A one-dimensional mixture of two Bose gases and two Fermi gases with contact repulsion

Spinless particles fill an infinite line, with ħ = 1, total density 1 and pair potentials λc δ(x − x′). We bound the ground-state energy per particle, E, at λ = 0.05, 0.1, 1 and 10.

Species | Density | Mass | c with A | c with B | c with C | c with D
A (boson) | 0.2 | 1 | 6 | 1 | 2 | 0
B (boson) | 0.2 | 1 | 1 | 2 | 2 | 2
C (fermion) | 0.3 | 1 | 2 | 2 | – | 2
D (fermion) | 0.3 | 1 | 0 | 2 | 2 | –

Bounds on E and e(γ) are rounded outwards (lower ones down, upper ones up). Gaps come from the printed numbers.

A Lieb–Liniger gas of density n, inverse mass μ and coupling g has the energy density μn³e(γ)/2, with γ = g/(μn). Here e rises from γ at weak coupling to π²/3, and is enclosed from its integral equation, at the unrounded γ. The lowest state of any symmetry is bosonic, so this is a lower bound for any set of species that share μ and g. Split H into such pieces, where the μ's of those that hold a species add to at most its 1/mass, and the g's of those that hold a pair to at most its λc. The pieces' energies add to a lower bound. Like fermions never meet, so their coupling counts as ∞.

λ | Piece | n | μ | g | γ | e(γ) ≥ | Energy
0.05 | BCD | 0.8 | 0.062 | 0.1 | 2.02 | 1.055 | 0.01674
0.05 | AC | 0.5 | 0.053 | 0.1 | 3.77 | 1.536 | 0.00509
0.05 | A | 0.2 | 0.947 | 0.2 | 1.06 | 0.6662 | 0.00252
0.05 | C | 0.3 | 0.885 | ∞ | ∞ | 3.289 | 0.03930
0.05 | D | 0.3 | 0.938 | ∞ | ∞ | 3.289 | 0.04165
So E ≥ 0.1053. Unused coupling: AB 0.05.
0.1 | BCD | 0.8 | 0.12 | 0.2 | 2.08 | 1.0788 | 0.03314
0.1 | AC | 0.5 | 0.11 | 0.2 | 3.64 | 1.5063 | 0.01036
0.1 | A | 0.2 | 0.89 | 0.4 | 2.25 | 1.1330 | 0.00403
0.1 | C | 0.3 | 0.77 | ∞ | ∞ | 3.2898 | 0.03420
0.1 | D | 0.3 | 0.88 | ∞ | ∞ | 3.2898 | 0.03908
So E ≥ 0.1208. Unused coupling: AB 0.1.
1 | BCD | 0.8 | 0.76 | 2 | 3.29 | 1.425 | 0.2772
1 | AC | 0.5 | 0.237 | 2 | 16.9 | 2.637 | 0.0391
1 | A | 0.2 | 0.763 | 4 | 26.2 | 2.842 | 0.0087
1 | C | 0.3 | 0.003 | ∞ | ∞ | 3.289 | 0.0001
1 | D | 0.3 | 0.24 | ∞ | ∞ | 3.289 | 0.0107
So E ≥ 0.335. Unused coupling: AB 1.
10 | BCD | 0.8 | 1 | 20 | 25.0 | 2.823 | 0.7227
10 | A | 0.2 | 1 | 60 | 300 | 3.246 | 0.0130
So E ≥ 0.735. Unused coupling: AB 10, AC 20.

From above, a group of species shares one Lieb–Liniger wavefunction, with μ averaged over its particles and g over its pairs. Groups that overlap are independent, and add the mean field λc n n′ for each two of their species. Separate domains divide the line; n is then the density inside one, and its energy is weighted by its share.

λ | Group | Domain (share) | n | μ | g | γ | e(γ) ≤ | Energy
0.05 | A | 1 (1) | 0.2 | 1 | 0.3 | 1.50 | 0.8624 | 0.00345
0.05 | B | 1 (1) | 0.2 | 1 | 0.1 | 0.500 | 0.3660 | 0.00146
0.05 | C | 1 (1) | 0.3 | 1 | ∞ | ∞ | 3.290 | 0.04442
0.05 | D | 1 (1) | 0.3 | 1 | ∞ | ∞ | 3.290 | 0.04442
Mean field adds 0.02900, so E ≤ 0.1228.
0.1 | A | 1 (1) | 0.2 | 1 | 0.6 | 3.00 | 1.3522 | 0.00541
0.1 | B | 1 (1) | 0.2 | 1 | 0.2 | 1.00 | 0.63923 | 0.00256
0.1 | C | 1 (1) | 0.3 | 1 | ∞ | ∞ | 3.2899 | 0.04441
0.1 | D | 1 (1) | 0.3 | 1 | ∞ | ∞ | 3.2899 | 0.04441
Mean field adds 0.05800, so E ≤ 0.1548.
1 | A | 1 (0.81) | 20/81 | 1 | 6 | 24.3 | 2.812 | 0.0171
1 | C | 1 (0.81) | 10/27 | 1 | ∞ | ∞ | 3.290 | 0.0677
1 | D | 1 (0.81) | 10/27 | 1 | ∞ | ∞ | 3.290 | 0.0677
1 | B | 2 (0.19) | 20/19 | 1 | 2 | 1.90 | 1.016 | 0.1126
Mean field adds 0.3704, so E ≤ 0.636.
10 | A | 1 (0.4) | 0.5 | 1 | 60 | 120 | 3.183 | 0.0796
10 | D | 1 (0.4) | 0.75 | 1 | ∞ | ∞ | 3.290 | 0.2776
10 | B | 2 (0.23) | 20/23 | 1 | 20 | 23.0 | 2.789 | 0.2109
10 | C | 3 (0.37) | 30/37 | 1 | ∞ | ∞ | 3.290 | 0.3244
So E ≤ 0.893.

Method | λ = 0.05 | λ = 0.1 | λ = 1 | λ = 10
E ≥, pieces of one species (0.03 s per λ) | 0.0937 | 0.0967 | 0.109 | 0.114
E ≥, pieces of up to two species (0.08 s) | 0.1012 | 0.1122 | 0.255 | 0.413
E ≥, pieces of up to three species (0.1 s) | 0.1053 | 0.1208 | 0.335 | 0.735
E ≥, pieces of up to four species (0.1 s) | 0.1053 | 0.1208 | 0.335 | 0.735
E ≤, all independent | 0.1228 | 0.1548 | 0.690 | 5.915
E ≤, one group | 1.6450 | 1.6450 | 1.645 | 1.645
E ≤, all apart | 0.5704 | 0.6580 | 1.156 | 1.563
E ≤, best grouping | 0.1228 | 0.1548 | 0.636 | 0.893
best gap/upper bound | 14% | 22% | 47% | 18%